Torsional levels of fluoromethanethiol

Let φ be the F–C–S–H dihedral angle of fluoromethanethiol (SMILES FCS). In cm⁻¹, on 2π-periodic functions,

H = −F d²/dφ² + V, F = 10.7, V = 848 − 178 cos φ + 709 cos 2φ + 265 cos 3φ.

V was fitted to MP2/def2-TZVPP energies along a relaxed scan (rms error 4 cm⁻¹), and F to the inverse reduced moment of inertia; the rounded numbers define H. Let E₀ < E₁ < … be the levels whose states are even in φ. Bound the ground level E₀ and the spacings above it, and find what they prove about the shape of fluoromethanethiol. All claims are about this model, not about experiment.

Bounds, including derived ones, the tabulated min U and any figure marked "at least", are rounded outwards (lower ones down, upper ones up). Percentages come from the printed numbers.

Between 0° and 180°, V peaks at 0° (1644.0) and 180° (1470.0). The well at 75° has V = 0.46 and V″ = 4202.4, so its harmonic quantum is √(2·10.7·4202.4) = 299.89 and its harmonic ground level 150.41.

For any S(φ), Barta's inequality with exp S gives E₀ ≥ min U, where U = V − 10.7(S″ + S′²). A cosine series S makes U a polynomial in cos φ, whose minimum is checked by Sturm's theorem.

S = 3.43 cos φ − 3.13 cos 2φ gives U ≈ 575.4 + 88.4 cos φ + 638.0 cos 2φ + 35.3 cos 3φ + 209.7 cos 4φ, with the minima 122.6 at 71° and 122.8 at 112°.

S = 1.642 cos φ − 2.713 cos 2φ − 0.5434 cos 3φ gives a U with the minima 139.67 at 65° and 139.69 at 87°.

S = 2.9189 cos φ − 3.8835 cos 2φ − 0.1585 cos 3φ − 0.216 cos 4φ gives a U with the minima 143.99 at 63°, 143.96 at 84° and 144.01 at 121°.

cosines in S | best min U found | distance to the upper bound 146.072143, relative to the zero-point energy 146 | time
1 | 0.4 | 99.8% | 60 ms
2 | 122.6 | 16% | 100 ms
3 | 139.6 | 4.4% | 100 ms
4 | 143.9 | 1.5% | 200 ms
6 | 145.72 | 0.24% | 300 ms
8 | 145.996 | 0.052% | 600 ms
12 | 146.0655 | 0.0046% | 1.2 s

Excited levels need another argument. Keep cos mφ for m ≤ M. Within the omitted waves H ≥ 10.7m², and only the first 3 of them couple back, so a finite matrix bounds every level from below. That floor passes E₁ only from m ≈ √(427.8/10.7) = 6.3. The upper ends are Ritz values, and the results after this table use M = 24. Rows that would repeat the one above are left out.

M | E₀ | E₁ | time
4 | [−23, 217] | [139, 611] | 4 ms
8 | [144.3, 147.6] | [407, 438] | 6 ms
12 | [146.0704, 146.0760] | [427.68, 427.91] | 9 ms
16 | [146.072138, 146.072155] | [427.767626, 427.767668] | 10 ms
20 | [146.072142, 146.072143] | [427.767635, 427.767636] | 10 ms

In this table Barta's bound with 4 cosines is passed at M = 8. The lowest harmonic level, 150.41, is too high by at least 4.3.

With E₁ in [427.767635, 427.767636], the spacing E₁ − E₀ is 281.69 to 281.70. The same truncation works in the other sector, where the bounds are subtracted before rounding. Among sin mφ, the lowest level is 2.7449×10⁻⁶ to 2.7470×10⁻⁶ above E₀. E₀ is about 1323.9 below the lowest peak, at 180°.

Gaps and ratios use the printed bounds unless stated. Intermediate decimals and uncertified values are each rounded from full precision, but the harmonic levels use the printed ones.